Band bottom of a hexagonal array of quantum dots with plane group p6

A particle in the infinite continuum has H = −∇²/(4π²) + V. The cell is spanned by two unit vectors 120° apart. With centres in fractional coordinates, V = −5 in discs of radius 0.13 centred at (0.1, 0.7), (0.3, 0.4), (0.4, 0.1), (0.6, 0.9), (0.7, 0.6) and (0.9, 0.3); and V = 0 elsewhere. Bound its least energy E₀.

Bounds are rounded outwards (lower ones down, upper ones up), and each term in a sum's upper bound is rounded up. Percentage widths come from the printed numbers.

The discs fill f = 6×π×0.13²/(√3/2) ≈ 0.36784 of the cell. So ⟨V⟩ ≈ −1.8392, its variance is σ² ≈ 5.813, and −5 ≤ E₀ ≤ −1.839. Wave vectors are listed in the reciprocal basis, so exp(2πi G·r) is periodic for integers G = (h, j), and |G|² = (4/3)[h² + hj + j²]. The ground state is periodic, and every wave but the constant has kinetic energy t = |G|² ≥ 4/3. Temple's bound fails, since 4/3 − 5 doesn't exceed ⟨V⟩. Capping all those t at 4/3 lowers H to 4/3 + V minus 4/3 times the projector on the constant. So E is a lower bound if 4/3 + V − E is positive, with harmonic mean at least 4/3. At E = −4.245 that mean is 1/(0.36784/(4/3 − 0.755) + 0.63216/(4/3 + 4.245)) ≈ 1.3345.

The Fourier coefficients are V(G) = V f F S, where F = 2J₁(x)/x at x = 2π|G| × radius, and S is the mean of exp(−2πi G·r) over the centres. Let w sum |V(G)|² over a set of equivalent G, so that by Parseval the w total σ². Off the constant, H ≥ t − 5, so by the Schur complement any E below −11/3 with Σ w/(t − 5 − E) ≤ ⟨V⟩ − E is a lower bound. Try E = −3.818, with F and w calculated from unrounded values:

G | count | t | x | F | S | w | w/(t − 1.182) ≤
(1, 0) | 6 | 4/3 | 0.94 | 0.893 | −0.103 | 0.17167 | 1.1344
(1, 1) | 6 | 4 | 1.63 | 0.702 | −0.333 | 1.110 | 0.3939
(2, 0) | 6 | 16/3 | 1.89 | 0.616 | −0.064 | 0.0313 | 0.0076
(1, 2) | 6 | 28/3 | 2.50 | 0.399 | −0.333 | 0.3596 | 0.0442
(2, 1) | 6 | 28/3 | 2.50 | 0.399 | 0.873 | 2.4646 | 0.3024
(3, 0) | 6 | 12 | 2.83 | 0.283 | 0.270 | 0.1179 | 0.0109
(2, 2) | 6 | 16 | 3.27 | 0.143 | −0.206 | 0.0177 | 0.0012
(1, 3) | 6 | 52/3 | 3.40 | 0.105 | −0.333 | 0.0250 | 0.0016
(3, 1) | 6 | 52/3 | 3.40 | 0.105 | 0.127 | 0.00364 | 0.0003

The remaining 1.512, or 26% of σ², has t ≥ 64/3 and adds at most 0.0751. The total, 1.9716, is under ⟨V⟩ − E ≥ 1.9788, so E₀ ≥ −3.818, which beats −4.245.

In real space, cut out a disc of radius 0.173 around each dot, with a free (Neumann) wall, which can only lower the energy. These don't overlap, and H ≥ 0 between them. At E = −3.139 the radial solution J₀(qr) has q ≈ 8.5714, no node, and u′/u ≈ −5.712 at r = 0.13. The outer solution, with decay rate 11.132 and no slope at the wall, has the lower value −5.713 there. Joined, they make a positive u with Hu ≥ Eu, so E₀ ≥ −3.139, which is better than −3.818.

Now keep all waves below t = Λ, and write [g] for a function's matrix in them. Schur's bound subtracts ([V²] − [V]²)/(Λ − 5 − E) from [V]. Capping the kinetic energy at Λ replaces [V] by [1/(Λ + V − E)]⁻¹ − Λ + E, since a positive g is at least [1/g]⁻¹. Either way, E is a lower bound if t plus that matrix has no eigenvalue below E.

waves | Λ | Ritz (upper) | Schur | capped | width/(⟨V⟩ − E₀) | time
1 | 4/3 | −1.83 | −5.34 | −4.25 | 341% | 4 ms
7 | 4 | −1.90 | −3.93 | −3.30 | 197% | 5 ms
19 | 28/3 | −2.12 | −2.90 | −2.71 | 83% | 5 ms
73 | 28 | −2.532 | −2.589 | −2.585 | 7.5% | 12 ms
199 | 76 | −2.547 | −2.559 | −2.559 | 1.7% | 55 ms
595 | 676/3 | −2.5499 | −2.5521 | −2.5521 | 0.31% | 0.7 s

So −2.5521 ≤ E₀ ≤ −2.5499. The table's percentages take ⟨V⟩ − E₀ as 0.7107. From 73 waves on, the width falls about as Λ^−1.5. The Ritz state has kinetic energy 0.65, and 64% of its weight in the discs, which fill 37%.

Second-order perturbation theory has Σw/t ≈ 0.1288 + 0.2775 + 0.0059 + 0.0385 + 0.2641 + 0.0098 + 0.0011 + 0.0014 + 0.0002, plus at most 0.0709. Its energy, in [−2.638, −2.566], is provably too low.

At other strengths:

V scaled by | ⟨V⟩ | capped, one wave | E₀ from 199 waves
−1 | 1.839 | 0.414 | [1.1326, 1.1382]
0.25 | −0.460 | −0.743 | [−0.5069, −0.5061]
1 | −1.839 | −4.245 | [−2.559, −2.547]
4 | −7.357 | −19.179 | [−15.013, −14.920]